A local average in the repulsive lattice gas on the hyperhoneycomb lattice

The infinite hyperhoneycomb lattice has sites A, B, C and D in each cell (x,y,z). The bonds are A–B, A–B(0,−1,0), A–D(0,0,−1), B–C, C–D, C–D(−1,0,0) and their translates, where a bare letter means cell 0. Each site holds n = 0 or 1 particles. The Boltzmann weight has a factor (1/6)^(nᵢnⱼ) for each bond and 2^nᵢ for each site. Bound ⟨nᵢ⟩ on site B, averaged over the lattice's symmetries, in any periodic Gibbs state.

Bounds are rounded outwards (lower ones down, upper ones up), and the gaps between them come from the printed numbers.

Averaging over lattice symmetries keeps a state Gibbs. In a Gibbs state any finite set of free sites has Boltzmann probabilities given its boundary (the Dobrushin–Lanford–Ruelle equations), but the boundary's distribution is unknown. So any quantity's average lies between its least and greatest conditional mean, and terms that average to zero by symmetry may be added to it first. The tables give these conditional means, with one boundary state for each distinct row of means, and in each ⟨X⟩ is the wanted average.

Let site 0 = A be free, with the boundary 1 = B, 2 = B(0,−1,0), 3 = D(0,0,−1). Take X = n₀ and Y = (n₁ + n₂ + n₃)/3. By symmetry ⟨X⟩ = ⟨Y⟩.
boundary | odds 0:1 | X | Y | X − (5/9)(X − Y) | X − (19/48)(X − Y)
000 | 1:2 | 2/3 | 0 | 8/27 | 29/72
001 | 3:1 | 1/4 | 1/3 | 8/27 | 0.283
011 | 18:1 | 1/19 | 2/3 | 0.394 | 0.296
111 | 108:1 | 1/109 | 1 | 0.560 | 0.401
X − (5/9)(X − Y) is least at 000 and 001, so ⟨X⟩ ≥ 8/27. X − (19/48)(X − Y) is greatest at 000, so ⟨X⟩ ≤ 29/72.

Let sites 0 = B(0,−1,0) and 1 = A be free, with the boundary 2 = A(0,−1,0), 3 = C(0,−1,0), 4 = B, 5 = D(0,0,−1). Take X = (n₀ + n₁)/2, Y = (n₂ + n₃ + n₄ + n₅)/4, V = (n₀n₅ + n₁n₃)/2 and W = (n₂n₃ + n₄n₅)/2. By symmetry ⟨X⟩ = ⟨Y⟩ and ⟨V⟩ = ⟨W⟩.
boundary | odds 00:01:10:11 | X | Y | V | W | X − (11/32)(X − Y) + (1/14)(V − W) | X − (7/31)(X − Y) + (3/44)(V − W)
0000 | 3:6:6:2 | 8/17 | 0 | 0 | 0 | 21/68 | 0.364
0001 | 9:3:18:1 | 23/62 | 1/4 | 19/62 | 0 | 0.351 | 0.3645
0010 | 9:3:18:1 | 23/62 | 1/4 | 0 | 0 | 0.329 | 0.344
0011 | 54:3:108:1 | 113/332 | 1/2 | 109/332 | 1/2 | 0.383 | 0.364703
0101 | 54:18:18:1 | 19/91 | 1/2 | 19/91 | 0 | 0.324 | 0.289
0110 | 54:18:18:1 | 19/91 | 1/2 | 19/182 | 0 | 0.316 | 0.282
0111 | 324:18:108:1 | 64/451 | 3/4 | 64/451 | 1/2 | 0.325 | 0.255
1010 | 54:18:18:1 | 19/91 | 1/2 | 0 | 0 | 0.309 | 0.275
1011 | 324:18:108:1 | 64/451 | 3/4 | 109/902 | 1/2 | 0.324 | 0.253
1111 | 1944:108:108:1 | 0.050 | 1 | 0.050 | 1 | 0.309 | 0.200
X − (11/32)(X − Y) + (1/14)(V − W) is least at 0000, so ⟨X⟩ ≥ 21/68. X − (7/31)(X − Y) + (3/44)(V − W) is greatest at 0011, so ⟨X⟩ ≤ 0.3648.

Let sites 0 = A, 1 = B and 2 = A(0,1,0) be free, with the boundary 3 = B(0,−1,0), 4 = D(0,0,−1), 5 = C, 6 = B(0,1,0), 7 = D(0,1,−1). Take X = (n₀ + n₂)/2, Y = (n₁ + n₃ + n₄ + n₅ + n₆ + n₇)/6, V = n₁ and W = n₅. By symmetry ⟨X⟩ = ⟨Y⟩, ⟨X⟩ = ⟨V⟩ and ⟨X⟩ = ⟨W⟩.
boundary | X | Y | V | W | X − (1/9)(X − Y) − (23/54)(X − V) − (1/9)(X − W) | X + (2/65)(X − Y) − (19/33)(X − V) − (7/71)(X − W)
00000 | 62/113 | 16/339 | 32/113 | 0 | 0.319 | 0.357
00001 | 61/184 | 65/276 | 19/46 | 0 | 3167/9936 | 0.349
00011 | 241/949 | 389/949 | 436/949 | 0 | 0.331 | 0.342
00100 | 166/259 | 0.177 | 16/259 | 1 | 0.383 | 0.3572
00101 | 0.426 | 127/362 | 19/181 | 1 | 0.345 | 0.300
00111 | 0.331 | 0.521 | 0.124 | 1 | 0.338 | 0.272
01001 | 91/649 | 0.426 | 361/649 | 0 | 0.334 | 0.357
01011 | 0.079 | 326/543 | 109/181 | 0 | 0.351 | 0.356
01101 | 0.2159 | 0.5288 | 0.1728 | 1 | 0.319 | 0.259
01111 | 0.127 | 0.700 | 109/541 | 1 | 0.319 | 0.238
11011 | 0.025 | 0.774 | 0.646 | 0 | 0.370 | 0.357
11111 | 0.042 | 0.872 | 0.234 | 1 | 0.322 | 0.221
X − (1/9)(X − Y) − (23/54)(X − V) − (1/9)(X − W) is least at 00001, so ⟨X⟩ ≥ 3167/9936. X + (2/65)(X − Y) − (19/33)(X − V) − (7/71)(X − W) is greatest at 00100, so ⟨X⟩ ≤ 0.3572.

Using every such identity gives a linear program for the boundary states' probabilities. Each row below adds one set of free sites, which replaces any that it contains. Gaps are relative to |⟨nᵢ⟩|, which is 0.335 at the last row's midpoint.
region added | unknowns | ⟨nᵢ⟩ ≥ | ⟨nᵢ⟩ ≤ | gap | time
each single site | 6 | 0.296 | 0.403 | 32% | 0.01 s
D(0,0,−1), A | 6 | 0.308 | 0.374 | 20% | 0.01 s
B(0,−1,0), A | 16 | 0.312 | 0.360 | 14% | 0.01 s
A, B, A(0,1,0) | 26 | 0.318 | 0.354 | 11% | 0.03 s
B(0,−1,0), C(0,−1,0), A | 44 | 0.324 | 0.353 | 8.7% | 0.06 s
A, B, C, A(0,1,0) | 30 | 0.327 | 0.353 | 7.8% | 0.02 s
D(0,0,−1), D(0,1,−1), A, B, A(0,1,0) | 78 | 0.329 | 0.347 | 5.4% | 0.08 s
D(−1,0,0), A, B, C, D, A(0,1,0) | 103 | 0.330 | 0.342 | 3.6% | 0.1 s
A, B, C, A(0,1,0), B(0,1,0), C(0,1,0), A(0,2,0) | 231 | 0.3312 | 0.3391 | 2.4% | 0.9 s
A, B, A(0,1,0), B(0,1,0), C(0,1,0), A(0,2,0), B(0,2,0), A(0,3,0) | 639 | 0.3313 | 0.3389 | 2.3% | 10 s

In row 7, the range is [0.149, 0.637] from one region and its own symmetries alone, [0.326, 0.353] with identities between single sites and [0.328, 0.347] with those between pairs. The largest shifts, in total variation, that each neighbour alone can cause in a site's distribution sum to as much as 3×5/12 = 1.25, so Dobrushin's criterion does not apply. With the weight (1/6)^(nᵢnⱼ) changed to w^(nᵢnⱼ), row 7 gives [0.291, 0.331] at w = 1/20, [0.307, 0.336] at w = 1/10, [0.356, 0.365] at w = 1/4 and [0.408, 0.411] at w = 2/5.